Casimir inequalities for a spin-(½, 5/2, ½) Heisenberg strip with three sites, seven squares and seven pentagons per cell

Each cell n ∈ ℤ has spins aₙ, bₙ and cₙ of lengths ½, 5/2 and ½ (ħ = 1), and

H = Σₙ [aₙ·cₙ + aₙ·aₙ₊₁ + cₙ·cₙ₊₁ + aₙ·bₙ₊₁ + bₙ·cₙ₊₁ + bₙ·bₙ₊₁ + cₙ·aₙ₊₂].

Bound the ground-state energy per cell, e, in exact rationals by adding angular momenta.

Bounds are rounded outwards (lower ones down, upper ones up), but a fraction's decimal after ≈ is rounded to the nearest. The gap and percentages come from the printed bounds, and the one after “at most” is rounded up.

Averaged over n, let x = ⟨aₙ·cₙ⟩, y = ⟨aₙ·aₙ₊₁ + cₙ·cₙ₊₁⟩/2, z = ⟨aₙ·bₙ₊₁ + bₙ·cₙ₊₁⟩/2, u = ⟨bₙ·bₙ₊₁⟩ and v = ⟨cₙ·aₙ₊₂⟩, so that e = x + 2y + 2z + u + v. A block here is two groups of spins, with one coupling inside each and one between them. The pairs in a group of total length A add up to [A(A + 1) − Σs(s + 1)]/2, and groups of lengths A ≥ B have a scalar product in [−B(A + 1), AB]. A block's lowest level, averaged over its images under the lattice's symmetries, is a linear inequality on the means, and a linear program combines these.

Single bonds give x ≥ −3/4, y ≥ −3/4, z ≥ −7/4, u ≥ −35/4 and v ≥ −3/4, so e ≥ −3/4 − 3/2 − 7/2 − 35/4 − 3/4 = −61/4 = −15.25.

Blocks of three spins:
- c₁·(a₁ + a₃) ≥ −½×(1 + 1), so x + v ≥ −1 (the last optimum had −3/2).
- a₁·(a₂ + b₂) ≥ −½×(3 + 1), so y + z ≥ −2 (was −5/2).
- b₂·(b₁ + b₃) ≥ −5/2×(5 + 1), so u ≥ −15/2 (was −35/4).
Then e = (x + v) + 2(y + z) + u ≥ −1 − 4 − 15/2 = −25/2 = −12.5. An optimal point is x = −1/2, y = −1/2, z = −3/2, u = −15/2, v = −1/2.

Blocks of four spins:
- c₁·(a₁ + c₂ + a₃) ≥ −½×(3/2 + 1), so x + y + v ≥ −5/4 (was −3/2).
- c₂·(b₁ + a₂ + a₄) ≥ −½×(7/2 + 1), so x + z + v ≥ −9/4 (was −5/2).
- a₂·(a₁ + a₃ + b₃) ≥ −½×(7/2 + 1), so 2y + z ≥ −9/4 (was −5/2).
- b₂·(a₁ + b₁ + b₃) ≥ −5/2×(11/2 + 1), so z + 2u ≥ −65/4 (was −33/2).
Then e = (1/3)(x + y + v) + (2/3)(x + z + v) + (5/6)(2y + z) + (1/2)(z + 2u) ≥ −5/12 − 3/2 − 15/8 − 65/8 = −143/12 ≈ −11.9167. An optimal point is x = −5/12, y = −5/12, z = −17/12, u = −89/12, v = −5/12.

Blocks of five spins:
- a₂·(a₁ + c₂ + a₃ + b₃) ≥ −½×(4 + 1), so x + 2y + z ≥ −5/2 (was −8/3).
- c₂·(b₁ + c₁ + a₂ + a₄) ≥ −½×(4 + 1), so x + y + z + v ≥ −5/2 (was −8/3).
- c₂·(c₁ + a₂ + c₃ + a₄) ≥ −½×(2 + 1), so x + 2y + v ≥ −3/2 (was −5/3).
- c₂·(b₁ + c₁ + c₃ + a₄) ≥ −½×(4 + 1), so 2y + z + v ≥ −5/2 (was −8/3).
- b₂·(a₁ + b₁ + b₃ + c₃) ≥ −5/2×(6 + 1), so z + u ≥ −35/4 (was −53/6).
Then e = (1/4)(x + 2y + z) + (1/2)(x + y + z + v) + (1/4)(x + 2y + v) + (1/4)(2y + z + v) + (z + u) ≥ −5/8 − 5/4 − 3/8 − 5/8 − 35/4 = −93/8 = −11.625. An optimal point is x = −3/8, y = −3/8, z = −11/8, u = −59/8, v = −3/8.

Blocks of six spins:
- c₂·(b₁ + c₁ + a₂ + c₃ + a₄) ≥ −½×(9/2 + 1), so x + 2y + z + v ≥ −11/4 (was −23/8).
Then e = (x + 2y + z + v) + (z + u) ≥ −11/4 − 35/4 = −23/2 = −11.5. An optimal point is x = −1/4, y = −1/4, z = −5/4, u = −15/2, v = −3/4.

Bring in the uncoupled p = ⟨aₙ·bₙ + bₙ·cₙ⟩/2, q = ⟨bₙ·bₙ₊₂⟩, r = ⟨aₙ·bₙ₊₂ + bₙ·cₙ₊₂⟩/2 and t = ⟨aₙ·cₙ₊₂⟩, which must cancel in the end:
- With a₁ + c₁ of length 0 or 1, −2 b₁·(a₁ + c₁) + 5 a₁·c₁ is at least 0 − 15/4 = −15/4 or −5 + 5/4 = −15/4, so 5x − 4p ≥ −15/4.
- With a₁ + b₁ + b₃ + c₃ of length 0, 1, 2, 3, 4, 5 or 6, 12 b₂·(a₁ + b₁ + b₃ + c₃) + 5 (a₁·b₁ + a₁·b₃ + a₁·c₃ + b₁·b₃ + b₁·c₃ + b₃·c₃) is at least −95/2, −169/2, −233/2, −275/2, −295/2, −305/2 or −305/2, so 24z + 24u + 10p + 5q + 10r + 5t ≥ −305/2.
- With a₁ + b₁ and b₃ + c₃ of lengths (2, 2), (2, 3), (3, 2) or (3, 3), −3 (a₁ + b₁)·(b₃ + c₃) + 2 a₁·b₁ + 3 b₃·c₃ is at least −12 − 7/2 − 21/4 = −83/4, −18 − 7/2 + 15/4 = −71/4, −18 + 5/2 − 21/4 = −83/4 or −27 + 5/2 + 15/4 = −83/4, so 5p − 3q − 6r − 3t ≥ −83/4.
Then e = (13/288)(x + 2y + z + v) + (55/288)(5x − 4p) + (275/288)(2y + z + v) + (1/24)(24z + 24u + 10p + 5q + 10r + 5t) + (5/72)(5p − 3q − 6r − 3t) ≥ −143/1152 − 275/384 − 1375/576 − 305/48 − 415/288 = −6349/576 ≈ −11.0226.

All two-group blocks of up to six among nine consecutive spins (ordered a₁, b₁, c₁, a₂, …), with 16 unknowns, give e ≥ −10.7720 from 16 inequalities, a separate certificate that is not printed. The uncoupled p, q, r and t were picked with hindsight, by trying subsets of the means in this program's certificate.

From above, take products of blocks in which two groups at full length are coupled to their least total spin. The projection theorem gives the moments, and a bond between blocks has their product. Periods of 1, 2 and 3 cells were searched.
- Single spins, repeated every two cells: point a₁, b₁, c₁ up and a₂, b₂, c₂ down. Then x = 1/4, y = −1/4, z = −5/4, u = −25/4 and v = 1/4, so e ≤ −35/4 = −8.75.
- Pairs: nothing lower was found.
- Up to four spins: nothing lower was found.

Numerically, locally translation-invariant density matrices on 8 spins certify e ≥ −10.857 (3 s for the best cluster tried), and a matrix-product state of bond dimension 32 certifies e ≤ −10.161 (3 s). The gap between the rational bounds −10.7720 (from all two-group blocks) and −35/4 is 2.02, about 20% of |e| ≈ 10.161. By the numerical bounds, the rational lower bound's own error is at most 31% of that gap.

The matrix-product state has x = 0.1328, y = −0.3256, z = −1.4622, u = −6.8026, v = 0.0833, p = 1.0826, q = 5.2021, r = 1.1473 and t = 0.2155 (uncertified). Its excess over −6349/576, which includes its own error, is the sum of each inequality's slack times its multiplier:

inequality | slack | multiplier | product
x + 2y + z + v ≥ −11/4 | 0.8527 | 13/288 | 0.0385
5x − 4p ≥ −15/4 | 0.0836 | 55/288 | 0.0160
2y + z + v ≥ −5/2 | 0.4699 | 275/288 | 0.4487
24z + 24u + 10p + 5q + 10r + 5t ≥ −305/2 | 3.5318 | 1/24 | 0.1472
5p − 3q − 6r − 3t ≥ −83/4 | 3.0264 | 5/72 | 0.2102

These products, from the rounded means, add up to 0.8606.

With coupling J on the v bonds, e = x + 2y + 2z + u + Jv. Leaving out the uncoupled pairs, the inequalities above give:

J | optimal x, y, z, u, v | e ≥
0 to 1 | −3/4, −1/4, −5/4, −15/2, −1/4 | −45/4 − (1/4)J
1 to 4 | −1/4, −1/4, −5/4, −15/2, −3/4 | −43/4 − (3/4)J